Temple and Schur bounds for Fe₄ as a square with coupled diagonals

All 4 sites are Fe³⁺ (s = 5/2). H = Σ J Sᵢ·Sⱼ over 6 bonds (model values, cm⁻¹):
J = 45 on 2–4
J = 40 on 1–3
J = 20 on 1–2, 1–4, 2–3
J = 18 on 3–4
Bound E(S), the lowest energy of total spin S, and find the ground state's spin.

Bounds are rounded outwards (lower ones down, upper ones up), and the squared elements w and the terms of Schur's sum are rounded up. Errors and differences come from the printed numbers.

With S(…) summing spins, H is H₀ = 40 S₁·S₃ + 45 S₂·S₄ + 20 S(1,3)·S(2,4) plus V = −2 S₃·S₄. If S(1,3) and S(2,4) have spins a and b, H₀ has Kambe's levels ε = 10 a(a+1) + 12.5 b(b+1) + 10 S(S+1) − 743.75. Also −2 S₃·S₄ ≥ −2×(5/2)×(5/2) = −12.5.

By Weyl, a sector's nth level is at least its nth ε − 12.5; ρ is this bound for n = 2. Its first Kambe state has ⟨H⟩ = η ≥ E, where each bond of V adds J × projection factors × the dot product of the groups it joins. V's squared elements w to other states follow from 6j symbols, and only nonzero ones are listed. Temple gives E ≥ η − Σw/(ρ − η) if η < ρ. The Schur complement gives E ≥ L if L < ρ and Σ w/(ε − 12.5 − L) ≤ η − L.

S = 0, 6 multiplets: (a, b) = (0, 0) at ε = −743.75, (1, 1) at −698.75, (2, 2) at −608.75, (3, 3) at −473.75, …
  η = −743.75 + 0 = −743.75, and ρ = −711.25.
  To (1, 1) at −698.75: w = 2²×1225/48 < 102.1
  Temple: E ≥ −743.75 − 102.1/32.5 ≥ −746.90.
  Schur: L = −746.64 works, as 102.1/35.39 ≤ 2.885 ≤ 2.89.

S = 1, 15 multiplets: (a, b) = (1, 0) at ε = −703.75, (0, 1) at −698.75, (1, 1) at −678.75, (2, 1) at −638.75, …
  η = −703.75 + 0 = −703.75, and ρ = −711.25.
  To (0, 1) at −698.75: w = 2²×1225/144 < 34.03
  To (1, 1) at −678.75: w = 2²×35/24 < 5.834
  To (2, 1) at −638.75: w = 2²×140/9 < 62.23
  Temple fails, as η ≥ ρ.
  Schur: L = −714.74 works, as 34.03/3.49 + 5.834/23.49 + 62.23/63.49 ≤ 9.751 + 0.249 + 0.981 = 10.981 ≤ 10.99.

Diagonalization certifies −745.89216 ≤ E(0) ≤ −745.89215. Errors from that upper end, relative to η − E ≈ −743.75 + 745.89215 = 2.14215, with Schur and Ritz keeping the lowest Kambe states exactly:
  Weyl: ≥ −756.25 (484%)
  Temple: ≥ −746.90 (47%)
  1 state: ≥ −746.64 (35%), ≤ −743.75 (100%)
  2 states: ≥ −745.8948 (0.12%), ≤ −745.871 (0.99%)
  3 states: ≥ −745.89216 (<0.01%), ≤ −745.89213 (<0.01%)
Second-order perturbation theory, −743.75 − 102.1/45 ≈ −746.02, is too low by 6.0% of η − E.

For other spins Weyl gives E(2) ≥ −651.25 from (1, 1), E(3) ≥ −551.25 from (2, 1), E(4) ≥ −421.25 from (2, 2), and no less for the rest. So S = 0 is lowest, by between −714.74 + 745.89215 = 31.15215 and −703.75 + 745.89216 = 42.14216 cm⁻¹.